A quantum dot of 24 unit cubes in four layers

Layer 1:
· · · ·
· · · ·
A · · ·
B · · ·

Layer 2:
C · · ·
D E F ·
G H I J
K · L M

Layer 3:
· · · ·
N O P ·
Q R S T
· · U V

Layer 4:
· · · ·
· · · ·
W X · ·
· · · ·

Layers are stacked along z, with x to the right and y up the page. Bound the lowest eigenvalue λ of the continuum −∇² in the union of A to X, with ψ = 0 on its surface. How is the kinetic energy shared between the directions?

Bounds, including the ranges in percent, are rounded outwards (lower ones down, upper ones up). Gaps and those ranges come from the printed bounds.

Enlarging the dot lowers λ, so the enclosing 4×4×4 box gives λ ≥ π²(1/16 + 1/16 + 1/16) ≥ 1.850. The ball of the same volume 24, with a radius just under 1.7895, lies lower too (Faber–Krahn), so λ ≥ π²/1.7895² ≥ 3.082. Along a wall-to-wall chord of length ℓ, the kinetic energy is at least π²/ℓ² per unit probability. Summed over the axis-parallel chords through a point, 1/ℓ² is 1/16 + 1/16 + 1/16 = 3/16 in G; 1/16 + 1/16 + 1/4 = 3/8 in Q; 1/16 + 1/9 + 1/4 = 61/144 in D, H, I, R and S; 1/9 + 1/9 + 1/4 = 17/36 in F and P; 1/16 + 1/4 + 1/4 = 9/16 in J and T; 1/9 + 1/4 + 1/4 = 11/18 in E, L, N, O and U; and no less in A, B, C, K, M, V, W and X. So λ ≥ 3π²/16 ≥ 1.850.

A plane section, which costs at least its own lowest level (certified separately), can replace two of the chords. Each cube then pays for its section and for the chord normal to it.

normal | sections and their lower bounds | a cheapest cube | λ ≥
x | ABCDGKNQW 3.53; FILPSU 3.56; EHORX 4.69; JMTV 4.93 | G: 3.53 + π²/16 | 4.14
y | AGHIJQRSTWX 2.49; DEFNOP 3.56; LMUV 4.93; BK 12.33; C 19.73 | G: 2.49 + π²/16 | 3.10
z | CDEFGHIJKLM 3.07; NOPQRSTUV 3.16; AB, WX 12.33 | G: 3.07 + π²/16 | 3.68

The inscribed 3×2×2 box DEFGHINOPQRS gives λ ≤ 11π²/18 ≤ 6.032. A better trial state mixes the normalized ground states of three boxes, each extended by zero: u₁ on DEFGHINOPQRS (3×2×2, level 6.032), u₂ on IJLMSTUV (2×2×2, level 7.403) and u₃ on GHQRWX (2×1×3, level 13.44). Where they overlap, (∫uᵢuⱼ, ∫∇uᵢ·∇uⱼ) is (0.0593, −0.207) for u₁u₂; (0.394, 1.84) for u₁u₃. These are rounded to the safe side, and ψ = 10u₁ + 3u₂ + u₃ has ∫ψ² ≥ 121.438 and ∫|∇ψ|² ≤ 707.647, so λ ≤ 5.828.

Hersch's method gives each shared face its own number p, and adds p∫ψ² over that face to the energy on one side and −p∫ψ² on the other, which changes nothing in total. Each cube then separates into intervals with these Robin coefficients at their ends (∞ at walls), and λ is at least the lowest cube's level. The table gives each interval's two coefficients and its ground state, with rounded constants and coordinates measured within the cube, and adds up the exact levels, each rounded down.

cube | x ends: ground state | y | z | level ≥
A | (∞, ∞): sin(πx) | (1.6, ∞): sin(2.20(1−y)) | (∞, −3.1): sinh(3.09z) | 9.86 + 4.83 − 9.54 = 5.15
B | (∞, ∞): sin(πx) | (∞, −1.6): sinh(1.43y) | (∞, −1.7): sinh(1.55z) | 9.86 − 2.04 − 2.42 = 5.40
C | (∞, ∞): sin(πx) | (−3.8, ∞): sinh(3.80(1−y)) | (∞, ∞): sin(πz) | 9.86 − 14.42 + 9.86 = 5.30
D | (∞, −0.6): sin(1.05x) | (−0.1, 3.8): sin(1.18(1−y) + 0.30) | (∞, 0.1): sin(1.63z) | 1.10 + 1.40 + 2.66 = 5.16
E | (0.6, 0.3): cos(0.905x − 0.59) | (−0.2, ∞): sin(1.43(1−y)) | (∞, −0.1): sin(1.50z) | 0.81 + 2.05 + 2.26 = 5.12
F | (−0.3, ∞): sin(1.35(1−x)) | (−0.6, ∞): sin(1.05(1−y)) | (∞, −0.1): sin(1.50z) | 1.82 + 1.10 + 2.26 = 5.18
G | (∞, −0.2): sin(1.43x) | (3.1, 0.1): sin(1.26y + 0.39) | (3.1, 0.1): sin(1.26z + 0.39) | 2.05 + 1.59 + 1.59 = 5.23
H | (0.2, −0.2): exp(0.2x) | (∞, 0.2): sin(1.69y) | (∞, −0.1): sin(1.50z) | −0.04 + 2.85 + 2.26 = 5.07
I | (0.2, 1.3): cos(1.07x − 0.19) | (1.2, 0.6): cos(1.23y − 0.77) | (∞, 0): sin(πz/2) | 1.14 + 1.50 + 2.46 = 5.10
J | (−1.3, ∞): sinh(0.978(1−x)) | (0.5, ∞): sin(1.84(1−y)) | (∞, 0.1): sin(1.63z) | −0.96 + 3.37 + 2.66 = 5.07
K | (∞, ∞): sin(πx) | (∞, −3.1): sinh(3.09y) | (1.7, ∞): sin(2.22(1−z)) | 9.86 − 9.54 + 4.94 = 5.26
L | (∞, 0.5): sin(1.84x) | (∞, −1.2): sinh(0.790y) | (∞, 0): sin(πz/2) | 3.37 − 0.63 + 2.46 = 5.20
M | (−0.5, ∞): sin(1.17(1−x)) | (∞, −0.5): sin(1.17y) | (∞, 0): sin(πz/2) | 1.35 + 1.35 + 2.46 = 5.16
N | (∞, −0.6): sin(1.05x) | (−0.3, ∞): sin(1.35(1−y)) | (−0.1, ∞): sin(1.50(1−z)) | 1.10 + 1.82 + 2.26 = 5.18
O | (0.6, 0.3): cos(0.905x − 0.59) | (−0.4, ∞): sin(1.26(1−y)) | (0.1, ∞): sin(1.63(1−z)) | 0.81 + 1.59 + 2.66 = 5.06
P | (−0.3, ∞): sin(1.35(1−x)) | (−0.8, ∞): sin(0.759(1−y)) | (0.1, ∞): sin(1.63(1−z)) | 1.82 + 0.57 + 2.66 = 5.05
Q | (∞, −0.6): sin(1.05x) | (∞, 0.3): sin(1.74y) | (−0.1, 2.2): sin(1.03(1−z) + 0.44) | 1.10 + 3.03 + 1.07 = 5.20
R | (0.6, −0.1): cos(0.613x − 0.77) | (∞, 0.4): sin(1.79y) | (0.1, 3): sin(1.25(1−z) + 0.40) | 0.37 + 3.20 + 1.57 = 5.14
S | (0.1, 1.1): cos(0.958x − 0.10) | (1.2, 0.8): cos(1.30y − 0.75) | (0, ∞): cos(πz/2) | 0.91 + 1.68 + 2.46 = 5.05
T | (−1.1, ∞): sinh(0.553(1−x)) | (0.4, ∞): sin(1.79(1−y)) | (−0.1, ∞): sin(1.50(1−z)) | −0.31 + 3.20 + 2.26 = 5.15
U | (∞, 0.6): sin(1.88x) | (∞, −1.2): sinh(0.790y) | (0, ∞): cos(πz/2) | 3.53 − 0.63 + 2.46 = 5.36
V | (−0.6, ∞): sin(1.05(1−x)) | (∞, −0.4): sin(1.26y) | (0, ∞): cos(πz/2) | 1.10 + 1.59 + 2.46 = 5.15
W | (∞, −1): x | (∞, ∞): sin(πy) | (−2.2, ∞): sinh(2.14(1−z)) | 9.86 − 4.58 = 5.28
X | (1, ∞): sin(2.03(1−x)) | (∞, ∞): sin(πy) | (−3, ∞): sinh(2.98(1−z)) | 4.11 + 9.86 − 8.91 = 5.06

Hence λ ≥ 5.05, set by P and S, which beats the planes' 4.14. Subdividing tightens this. Each row below uses the optimal p on its grid for the lower bound, and Rayleigh–Ritz with piecewise triquadratic functions for the upper one. Graded parts grow as 1:3:5 from both ends.

parts per side | numbers p | functions | lower | upper | gap/upper | time
1 | 39 | 85 | 5.13 | 5.60 | 8.4% | 10 ms
2 equal | 444 | 1059 | 5.30 | 5.53 | 4.2% | 60 ms
4 equal | 4080 | 10279 | 5.40 | 5.51 | 2.0% | 1.2 s
4 graded | 4080 | 10279 | 5.427 | 5.503 | 1.4% | 1.5 s
6 graded | 14364 | 36875 | 5.460 | 5.499 | 0.71% | 14 s

Let T be the ground state's kinetic energy along one axis. Multiplying that term by t is the same as dividing lengths along the axis by √t, and the new level is at most 5.499 + (t − 1)T.

axis | t | lower | upper | hence
x | 0.64 | 5.034 | 5.105 | T ≤ 1.30
x | 1.44 | 5.874 | 5.955 | T ≥ 0.852
y | 0.64 | 4.628 | 4.690 | T ≤ 2.42
y | 1.44 | 6.337 | 6.432 | T ≥ 1.90
z | 0.64 | 4.609 | 4.677 | T ≤ 2.48
z | 1.44 | 6.394 | 6.481 | T ≥ 2.03

With 5.460 ≤ λ ≤ 5.499, T is 15% to 24% of λ along x (the best trial state has 19.3%), 34% to 45% of λ along y (the best trial state has 39.6%) and 36% to 46% of λ along z (the best trial state has 41.1%).